Certified correlations of the spin-½ Heisenberg J₁–J₄ chain

Each site n ∈ ℤ has a spin Sₙ of length ½ (ħ = 1), and

H = Σₙ [−Sₙ·Sₙ₊₁ + Sₙ·Sₙ₊₄].

Bound the mean of O = Sₙ·Sₙ₊₁, averaged over n, in every ground state, and then other correlations.

Bounds, including those on probabilities, are rounded outwards (lower ones down, upper ones up). Widths and probabilities come from the printed bounds.

The spectrum of O runs from −0.75 to 0.25. A matrix-product state of bond dimension χ = 48 has energy at most U = −0.5549 per site. A ground state of H is a trial state for H + tΣₙO, so if that operator's energy is at least L(t), then t⟨O⟩ ≥ L(t) − U.

For t = 2, that operator is the sum of the translates of

K = 0.38 S₁·S₂ + 0.12 S₂·S₃ + 0.12 S₃·S₄ + 0.38 S₄·S₅ + S₁·S₅.

The sectors of K begin at −0.9014 for total spin ½, −0.727 for 3/2 and 0.5 for 5/2. So ⟨O⟩ ≥ (−0.902 + 0.5549)/2 ≥ −0.174.

Averaged over translations, any state's density matrix on S₁…S₉ has equal marginals on its first and last eight spins. Minimizing the energy over all such matrices, at round values of t picked with hindsight from the optimization below, gives:

t | L(t) | ⟨O⟩
−10 | −2.597 | ≤ 0.205
−5 | −1.565 | ≤ 0.203
−2 | −0.977 | ≤ 0.212
0.5 | −0.543 | ≥ 0.023
1 | −0.501 | ≥ 0.053
2 | −0.673 | ≥ −0.060

With t optimized for each side, and shown rounded, the interval closes as follows. Each row rests on separate certificates, which are not printed. Widths are fractions of the operator's spectral range.

cluster | L(0) | best t (lower, upper) | ⟨O⟩ | width | time
S₁…S₅ | −0.822 | 1.62, −15 | −0.147 to 0.214 | 36% | 0.04 s
S₁…S₆ | −0.819 | 1.7, −8.0 | −0.145 to 0.206 | 35% | 0.05 s
S₁…S₇ | −0.819 | 1.7, −7.1 | −0.145 to 0.205 | 35% | 0.07 s
S₁…S₈ | −0.819 | 1.7, −8.1 | −0.145 to 0.204 | 35% | 0.1 s
S₁…S₉ | −0.620 | 0.85, −4.3 | 0.058 to 0.202 | 14% | 0.4 s

Without any U, S₁…S₉ allows −0.452 to 0.25; with U = −0.24999 (χ = 1), −0.203 to 0.233; with U = −0.426 (χ = 2), −0.069 to 0.217; with U = −0.453 (χ = 4), −0.045 to 0.215; with U = −0.502 (χ = 8), 0.002 to 0.210.

The same method bounds other means. The last two columns, from the density matrix that gives L(0) and from the trial state, are uncertified.

operator | spectral range | proved on S₁…S₉ | width | at L(0) | trial state
Sₙ·Sₙ₊₁ | 1 | 0.058 to 0.202 | 14% | 0.164 | 0.155
Sₙ·Sₙ₊₄ | 1 | −0.496 to −0.353 | 14% | −0.455 | −0.400
Sₙ·Sₙ₊₂ | 1 | −0.078 to 0.074 | 15% | 0.009 | 0.003
Sₙ·Sₙ₊₃ | 1 | −0.293 to −0.030 | 26% | −0.167 | −0.163
Sₙ·Sₙ₊₅ | 1 | −0.465 to −0.008 | 46% | −0.296 | −0.167
Sₙ·Sₙ₊₆ | 1 | −0.348 to 0.153 | 50% | −0.043 | −0.012
Sₙ·Sₙ₊₇ | 1 | −0.134 to 0.240 | 37% | 0.115 | 0.117

These averages over n have consequences. The spins Sₙ and Sₙ₊₄ are entangled for at least some n, as −0.353 < −0.25, the limit for separable states, and form a singlet with mean probability 60.3 to 74.6%. The signs of ⟨Sₙ·Sₙ₊₂⟩, ⟨Sₙ·Sₙ₊₆⟩ and ⟨Sₙ·Sₙ₊₇⟩ stay open.